A Peierls distortion of the Hubbard model on a branched chain with four sites per cell at n = 1

Spin-½ electrons move on an infinite one-dimensional lattice with sites A, B, C and D in each cell. Each cell's bonds, with the far end's cell offset in brackets, are of three types:
  α: A–C
  β: B–D
  γ: C–D, B–C(1)
Coordination numbers are 1 for A, 2 for B and D, and 3 for C.

  H = −Σ_bonds t T_ij + Σ_sites (U/2) q_i²,

with T_ij = Σ_σ (c†_iσ c_jσ + h.c.) and q_i = n_i − 1. Here t = 1 and U = 3. There is n = 1 electron per site, and e is the ground-state energy per site. A static distortion multiplies t by 1 + u on C–D, and by 1 − u on B–C(1), at an elastic cost Ku² per site, with |u| ≤ 1. For which K does the minimum of Φ = e(u) + Ku² provably lie at u ≠ 0, and where?

Bounds on e, Φ and |u| are rounded outwards (lower ones down, upper ones up), and the limits on K down. Gaps come from the printed numbers.

Lower bounds come from Anderson's argument. In a symmetry-averaged state equivalent terms have equal means, so one cell of H has the same mean as any cluster operator h with the same total coefficient for each type of term. That mean is at least the lowest level of h over all particle numbers, or the sum of these if several clusters share h. The equivalent sites are B ~ D. At u ≠ 0 only the symmetries that keep the distortion count, so some types split. The coefficients are optimized on the sites B0 A1 C1 D1 (I) and B0 C0 D0 C1 (II), and then on B0 C0 D0 A1 B1 C1 D1, there with T_ij and S_i·S_j allowed on further pairs (S_i the spin at i), in 1 s a point. Sites are named by position, so B1 is site B of cell 1. Upper bounds are from matrix-product states of bond dimension up to 56. The gap between the two is given relative to the energy 0.6748 that the undistorted trial state gains over uncorrelated sites, filled at random so as to minimize just the on-site terms. These have energy 0.

At u = 0, with sites numbered from 1 as listed, the coefficients on four sites round to
  h on I = −T_23 − 1.2(T_13 + T_34)/2 + 1.5 q_2² + 1.38 q_3².
  h on II = −T_13 − 0.8(T_14 + T_23)/2 + 3(q_1² + q_3²)/2 + 0.12(q_2² + q_4²)/2.
With 0, 1, 2, … electrons the lowest levels are about 2.88, 0.30, −1.44, −1.634, −1.634, −1.634, −1.44, 0.30, 2.88 on I; 3.12, 0.56, −1.07, −1.24, −1.368, −1.24, −1.07, 0.56, 3.12 on II. The proved minima give e ≥ [−1.6343 − 1.3679]/4 ≥ −0.7506.

At u = 0.5, the coefficients on four sites round to
  h on I = −T_23 − 0.75 T_34 − 0.42 T_13 + 1.5 q_2² + 1.52 q_3².
  h on II = −T_13 − 0.75 T_23 − 0.08 T_14 + 1.5 q_1² + 0.01 q_2² − 0.03 q_4² + 1.5 q_3².
The levels are about 3.02, 0.36, −1.40, −1.604, −1.604, −1.604, −1.40, 0.36, 3.02 on I; 2.98, 0.37, −1.34, −1.496, −1.495, −1.496, −1.34, 0.37, 2.98 on II. The proved minima give e ≥ [−1.6045 − 1.4959]/4 = −0.7751. A separate certificate, not shown, has less rounded coefficients, and its own minima over all particle numbers give −0.7750.

The table's other lower bounds, including all those on 7 sites, come from separate certificates that are not shown. Unless stated otherwise, what follows uses the better lower bound in each row.
u | lower bound, 4 sites | lower bound, 7 sites | upper bound | gap
0 | −0.7506 | −0.6852 | −0.6748 | 1.5%
0.1 | −0.7508 | −0.6893 | – | –
0.2 | −0.7521 | −0.6952 | −0.6840 | 1.7%
0.3 | −0.7559 | −0.7050 | −0.6953 | 1.4%
0.4 | −0.7633 | −0.7188 | −0.7111 | 1.1%
0.5 | −0.7750 | −0.7369 | −0.7311 | 0.86%
0.6 | −0.7916 | −0.7591 | −0.7552 | 0.58%
0.8 | −0.8412 | −0.8153 | −0.8140 | 0.19%
1 | −0.9094 | −0.8851 | – | –

The lattice distorts if some trial state has Φ below the lower bound at u = 0:
  u = 0.2: −0.6840 is too high
  u = 0.3: (−0.6852 + 0.6953)/0.3² proves it for K < 0.112
  u = 0.4: (−0.6852 + 0.7111)/0.4² proves it for K < 0.161
  u = 0.5: (−0.6852 + 0.7311)/0.5² proves it for K < 0.183
  u = 0.6: (−0.6852 + 0.7552)/0.6² proves it for K < 0.194
  u = 0.8: (−0.6852 + 0.8140)/0.8² proves it for K < 0.201
So u ≠ 0 for every K < 0.201. The bound from four sites would reach K < 0.099. If the trial energy at u = 0 were exact, the limit would be 0.230.

A symmetry reverses u, and e is concave in u since H is linear in it. So between grid points e lies above the chords of the lower bounds. At K = 0.16 the best trial state has Φ ≤ −0.8140 + 0.16 × 0.8² ≤ −0.7116.
range of u | slope of the chord | Φ is at least | verdict
0 to 0.1 | −0.041 | −0.6877 | excluded
0.1 to 0.2 | −0.059 | −0.6889 | excluded
0.2 to 0.3 | −0.098 | −0.6906 | excluded
0.3 to 0.4 | −0.138 | −0.6932 | excluded
0.4 to 0.5 | −0.181 | −0.6969 | excluded
0.5 to 0.6 | −0.222 | −0.7015 | excluded
0.6 to 0.8 | −0.281 | −0.7129 | possible
0.8 to 1 | −0.349 | −0.7251 | possible
Solving for the crossings, and rounding outwards, leaves 0.75 ≤ |u| ≤ 1.

At K = 0.11, u = 0.8 gives Φ ≤ −0.7436, which leaves 0.78 ≤ |u| ≤ 1. At K = 0.3, u = 0 gives Φ ≤ −0.6748, which leaves |u| ≤ 0.36. At K = 1, u = 0 gives Φ ≤ −0.6748, which leaves |u| ≤ 0.13.